A sum of squares for the Ising model in a tilted field on an infinite chain with bonds up to third neighbours

Each site has a spin ½ with Pauli matrices X, Y, Z, and a string is a product of these. H is the sum of h over all shifts of the site numbers. Enclose the ground-state energy per site, e₀, for
  (a) h = −Z₁Z₂ − Z₁Z₃ − Z₁Z₄ − X₁ − 2Z₁
  (b) h = 3Z₁Z₂ + 3Z₁Z₃ + Z₁Z₄ − X₁ − Z₁
  (c) h = 2Z₁Z₂ + 4Z₁Z₃ + Z₁Z₄ − 2X₁ − Z₁

Bounds are rounded outwards (lower ones down, upper ones up). Unless stated otherwise, percentages come from the rounded numbers as printed.

(a) Giving each term its own lowest eigenvalue, e₀ ≥ −6. The aim is to write the energy as a constant plus squares A†A, whose means cannot be negative. H is unchanged by shifts. Average the ground state over them, and write ≃ between operators that then have equal means. In A†A, two strings with real coefficients leave a cross term only if they commute, and a relative factor i reverses that. Take
  A₁ = 6 − Z₁Z₄ − Z₂Z₄ − Z₃Z₄ − X₄ − 3Z₄
    A₁² = 49 − 12Z₁Z₄ − 12Z₂Z₄ − 12Z₃Z₄ − 12X₄ − 36Z₄ + 2Z₁Z₂ + 2Z₁Z₃ + 6Z₁ + 2Z₂Z₃ + 6Z₂ + 6Z₃ ≃ 49 − 12Z₁Z₄ − 10Z₁Z₃ − 8Z₁Z₂ − 12X₁ − 18Z₁
Let W = A₁², and compare it with the energy term by term:
operator | coefficient in W | in 12h
Z₁Z₂ | −8 | −12
Z₁Z₃ | −10 | −12
Z₁Z₄ | −12 | −12
X₁ | −12 | −12
Z₁ | −18 | −24
1 | 49 | 0
So 12h ≃ W − 49 − 4Z₁Z₂ − 2Z₁Z₃ − 6Z₁. As ⟨W⟩ ≥ 0 and no string's mean exceeds 1 in size, e₀ ≥ (−49 − 4 − 2 − 6)/12 = −61/12 ≥ −5.0834.

For an upper bound, take the state with Z₁ = Z₂ = 1, repeated every two sites. Only products of the fixed strings have nonzero means, so ⟨Z₁Z₂⟩ = ⟨Z₁Z₃⟩ = ⟨Z₁Z₄⟩ = ⟨Z₂Z₃⟩ = ⟨Z₂Z₄⟩ = ⟨Z₂Z₅⟩ = 1, ⟨X₁⟩ = ⟨X₂⟩ = 0. The terms of h and of its shift by 1 give e₀ ≤ [−1 − 1 − 1 − 2 − 1 − 1 − 1 − 2]/2 = −5.

Hence −5.0834 ≤ e₀ ≤ −5, a gap of 1.7% of the trial energy's depth below the spectrum's mean (at 0). A ring of 12 sites gives −5.062 (uncertified).

(b) Term by term, e₀ ≥ −9. Average as before. Take
  A₁ = 4X₃ − 4iZ₁Y₃ − iZ₃Y₅
    A₁†A₁ = 33 + 32Z₁Z₃ − 8Y₃Y₅ ≃ 33 + 32Z₁Z₃ − 8Y₁Y₃
  A₂ = 6Z₂Z₅ + 3Z₃Z₅ + 6Z₄Z₅ − Z₅ − 2iY₂Z₅ − iY₄Z₅ + 3Z₁Z₅
    A₂†A₂ = 96 + 36Z₂Z₃ + 72Z₂Z₄ − 12Z₂ − 24X₂ + 36Z₁Z₂ + 36Z₃Z₄ − 6Z₃ + 18Z₁Z₃ − 12Z₄ − 12X₄ + 36Z₁Z₄ − 6Z₁ + 4Y₂Y₄ ≃ 96 + 108Z₁Z₂ + 90Z₁Z₃ − 36Z₁ − 36X₁ + 36Z₁Z₄ + 4Y₁Y₃
Let W = A₁†A₁ + 2A₂†A₂:
operator | in W | in 72h
Z₁Z₂ | 2·108 = 216 | 216
Z₁Z₃ | 32 + 2·90 = 212 | 216
Z₁Z₄ | 2·36 = 72 | 72
X₁ | 2·(−36) = −72 | −72
Z₁ | 2·(−36) = −72 | −72
Y₁Y₃ | −8 + 2·4 = 0 | 0
1 | 33 + 2·96 = 225 | 0
So 72h ≃ W − 225 + 4Z₁Z₃. Thus e₀ ≥ (−225 − 4)/72 = −229/72 ≥ −3.1806.

For an upper bound, take the uniform mixture with Z₁Z₂ = Z₁Z₃ = −1, repeated every two sites. Then ⟨Z₁Z₄⟩ = ⟨Z₂Z₃⟩ = 1, ⟨X₁⟩ = ⟨Z₁⟩ = ⟨X₂⟩ = ⟨Z₂⟩ = 0, ⟨Z₂Z₄⟩ = ⟨Z₂Z₅⟩ = −1. The terms of h and of its shift by 1 give e₀ ≤ [3·(−1) + 3·(−1) + 1 + 3 + 3·(−1) − 1]/2 = −3.

Hence −3.1806 ≤ e₀ ≤ −3, a gap of 6.0% of the trial energy's depth below the spectrum's mean (at 0). A ring of 12 sites gives −3.087. Of the unrounded lower bound's slack in that ring, in shares rounded to add up, the squares in turn hold 28%, 70%, and the leftover terms 2%.

(c) Term by term, e₀ ≥ −10. Average as before. Take
  A₁ = 2 − 4X₃ + iY₁Z₃ + 3iY₃Z₅
    A₁†A₁ = 30 − 16X₃ − 8Y₁Y₃ + 24Z₃Z₅ ≃ 30 − 16X₁ − 8Y₁Y₃ + 24Z₁Z₃
  A₂ = 8 + 3Z₁Z₂ + Z₂Z₃ + 8Z₂Z₄ − 2X₂ − Z₂ − 2iZ₂Y₄
    A₂†A₂ = 147 + 48Z₁Z₂ + 16Z₂Z₃ + 128Z₂Z₄ − 32X₂ − 16Z₂ + 6Z₁Z₃ + 48Z₁Z₄ − 6Z₁ + 16Z₃Z₄ − 2Z₃ − 16Z₄ − 32X₄ + 8Y₂Y₄ ≃ 147 + 80Z₁Z₂ + 134Z₁Z₃ − 64X₁ − 40Z₁ + 48Z₁Z₄ + 8Y₁Y₃
Let W = A₁†A₁ + A₂†A₂:
operator | in W | in 40h
Z₁Z₂ | 80 | 80
Z₁Z₃ | 24 + 134 = 158 | 160
Z₁Z₄ | 48 | 40
X₁ | −16 − 64 = −80 | −80
Z₁ | −40 | −40
Y₁Y₃ | −8 + 8 = 0 | 0
1 | 30 + 147 = 177 | 0
So 40h ≃ W − 177 + 2Z₁Z₃ − 8Z₁Z₄. Thus e₀ ≥ (−177 − 2 − 8)/40 = −4.675.

For an upper bound, take the uniform mixture with Z₁Z₃ = Z₂Z₄ = −1, repeated every two sites. Then ⟨Z₁Z₂⟩ = ⟨Z₁Z₄⟩ = ⟨X₁⟩ = ⟨Z₁⟩ = ⟨Z₂Z₃⟩ = ⟨Z₂Z₅⟩ = ⟨X₂⟩ = ⟨Z₂⟩ = 0. The terms of h and of its shift by 1 give e₀ ≤ [4·(−1) + 4·(−1)]/2 = −4.

Hence −4.675 ≤ e₀ ≤ −4, a gap of 17% of the trial energy's depth below the spectrum's mean (at 0). A ring of 12 sites gives −4.261. The squares hold 18%, 33%, and the leftover terms 49%.